Intermediate Hamiltonians for the cosh potential in two dimensions

In the continuum in two dimensions, H = −∇² + V(r) (ħ = 1, mass ½), with V(r) = 8 cosh(r). Bound the lowest level E with |m| = 1 and with |m| = 2, by splitting off a solvable harmonic Hamiltonian H₀ and projecting the rest on N functions. Errors, in brackets, are relative to the kinetic energy.

Bounds are rounded outwards (lower ones down, upper ones up). Errors come from the printed numbers; those marked "under" are worst cases, rounded up.

Write H = H₀ + W with W > 0. By Cauchy–Schwarz, W ≥ Σ|i⟩(B⁻¹)ᵢⱼ⟨j| for any N functions, where Bᵢⱼ = ⟨i|1/W|j⟩. Bazley takes H₀'s lowest eigenstates, so the levels are bounded below by those of an N×N matrix, but capped at the first level of H₀ that is left out. Ritz's upper bound uses ⟨i|W|j⟩ in place of B⁻¹. Integrals and eigenvalues are enclosed in interval arithmetic, and errors are measured from the middle of a validated node count's interval. The tables give that matrix's lowest eigenvalue (the lower end of its enclosure), the cap, and the resulting bounds.

For |m| = 1, 16.47077325 < E < 16.47077327, with a kinetic energy near 4.46, and the next level is between 25.803151 and 25.803153, with a kinetic energy near 9.73. The base potential 7 + 4r² leaves W = −7 − 4r² + 8 cosh(r). H₀'s levels begin 15, 23 and 31, and its first two reduced radial functions are r^(3/2) e^(−r²) and (1 − r²)r^(3/2) e^(−r²). In the first, ⟨1/W⟩ ≈ 0.749517, whose inverse 1.33419 replaces ⟨W⟩ ≈ 1.53487. For N = 2, with normalized functions, B ≈ [[0.7495168, 0.2070885], [0.2070885, 0.5126080]] and B⁻¹ ≈ [[1.50183, −0.606724], [−0.606724, 2.19592]].
N | matrix's lowest | cap | lower | Ritz | lower, next level
1 | 16.334 | 23 | 16.33 (3.2%) | 16.535 (1.4%) | 23.00 (29%)
2 | 16.4597 | 31 | 16.459 (0.26%) | 16.4723 (0.034%) | 25.23 (5.9%)
3 | 16.46961 | 39 | 16.4696 (0.026%) | 16.47105 (0.0062%) | 25.789 (0.15%)
4 | 16.47076877 | 47 | 16.4707687 (0.00010%) | 16.4707746 (0.000030%) | 25.792 (0.11%)
6 | 16.470773138 | 63 | 16.47077313 (2.9×10⁻⁶%) | 16.470773304 (under 2×10⁻⁶%) | 25.803127 (0.00026%)

Lowering the base to 4r² − 5 makes W more nearly constant, but lowers the caps. In its lowest state, ⟨1/W⟩ ≈ 0.07412102, whose inverse 13.4914 replaces ⟨W⟩ ≈ 13.5349. For N = 2, with normalized functions, B ≈ [[0.0741210206, 0.00365965972], [0.00365965972, 0.0671619315]] and B⁻¹ ≈ [[13.5278447, −0.737133482], [−0.737133482, 14.9295536]].
N | matrix's lowest | cap | lower | Ritz | lower, next level
1 | 16.4914 | 11 | 11.00 (123%) | 16.535 (1.4%) | 11.0 (152%)
2 | 16.470401 | 19 | 16.47040 (0.0084%) | 16.4723 (0.034%) | 19.00 (70%)
3 | 16.470631 | 27 | 16.47063 (0.0032%) | 16.47105 (0.0062%) | 25.8019 (0.013%)
4 | 16.470772338 | 35 | 16.47077233 (0.000021%) | 16.4707746 (0.000030%) | 25.8019 (0.013%)
The cap sets the lower bound on E at N = 1.
The lowered base gives the better lower bound on E at N = 2, 3 and 4.

For |m| = 2, 20.92385408 < E < 20.92385409, with a kinetic energy near 6.89, and the next level is between 30.65578 and 30.65579, with a kinetic energy near 12.5. With the base 7 + 4r², H₀'s levels begin 19, 27 and 35, and its first two reduced radial functions are r^(5/2) e^(−r²) and (1 − 2r²/3)r^(5/2) e^(−r²). In the first, ⟨1/W⟩ ≈ 0.603083, whose inverse 1.65815 replaces ⟨W⟩ ≈ 2.08798. For N = 2, with normalized functions, B ≈ [[0.603083, 0.221323], [0.221323, 0.443969]] and B⁻¹ ≈ [[2.02942, −1.01169], [−1.01169, 2.75675]].
N | matrix's lowest | cap | lower | Ritz | lower, next level
1 | 20.658 | 27 | 20.65 (4.0%) | 21.09 (2.4%) | 27.0 (29%)
2 | 20.9137 | 35 | 20.913 (0.16%) | 20.9251 (0.018%) | 29.87 (6.3%)
3 | 20.92086 | 43 | 20.9208 (0.044%) | 20.92458 (0.011%) | 30.637 (0.15%)
4 | 20.9238289 | 51 | 20.923828 (0.00038%) | 20.923870 (0.00023%) | 30.639 (0.13%)
6 | 20.923853278 | 67 | 20.92385327 (0.000012%) | 20.92385434 (3.7×10⁻⁶%) | 30.655765 (under 0.0002%)

Lowering the base to 4r² − 5 makes W more nearly constant, but lowers the caps. In its lowest state, ⟨1/W⟩ ≈ 0.0715333, whose inverse 13.9795 replaces ⟨W⟩ ≈ 14.0880. For N = 2, with normalized functions, B ≈ [[0.0715332504, 0.00551188176], [0.00551188176, 0.0634333662]] and B⁻¹ ≈ [[14.0737417, −1.22290216], [−1.22290216, 15.8708351]].
N | matrix's lowest | cap | lower | Ritz | lower, next level
1 | 20.9795 | 15 | 15.00 (86%) | 21.09 (2.4%) | 15.0 (125%)
2 | 20.923402 | 23 | 20.92340 (0.0066%) | 20.9251 (0.018%) | 23.0 (61%)
3 | 20.923499 | 31 | 20.92349 (0.0053%) | 20.92458 (0.011%) | 30.6540 (0.014%)
4 | 20.92384585 | 39 | 20.9238458 (0.00012%) | 20.923870 (0.00023%) | 30.6541 (0.013%)
6 | 20.923853830 | 55 | 20.92385383 (3.7×10⁻⁶%) | 20.92385434 (3.7×10⁻⁶%) | 30.6557816 (under 0.00007%)
The cap sets the lower bound on E at N = 1.
The lowered base gives the better lower bound on E at N = 2, 3, 4 and 6.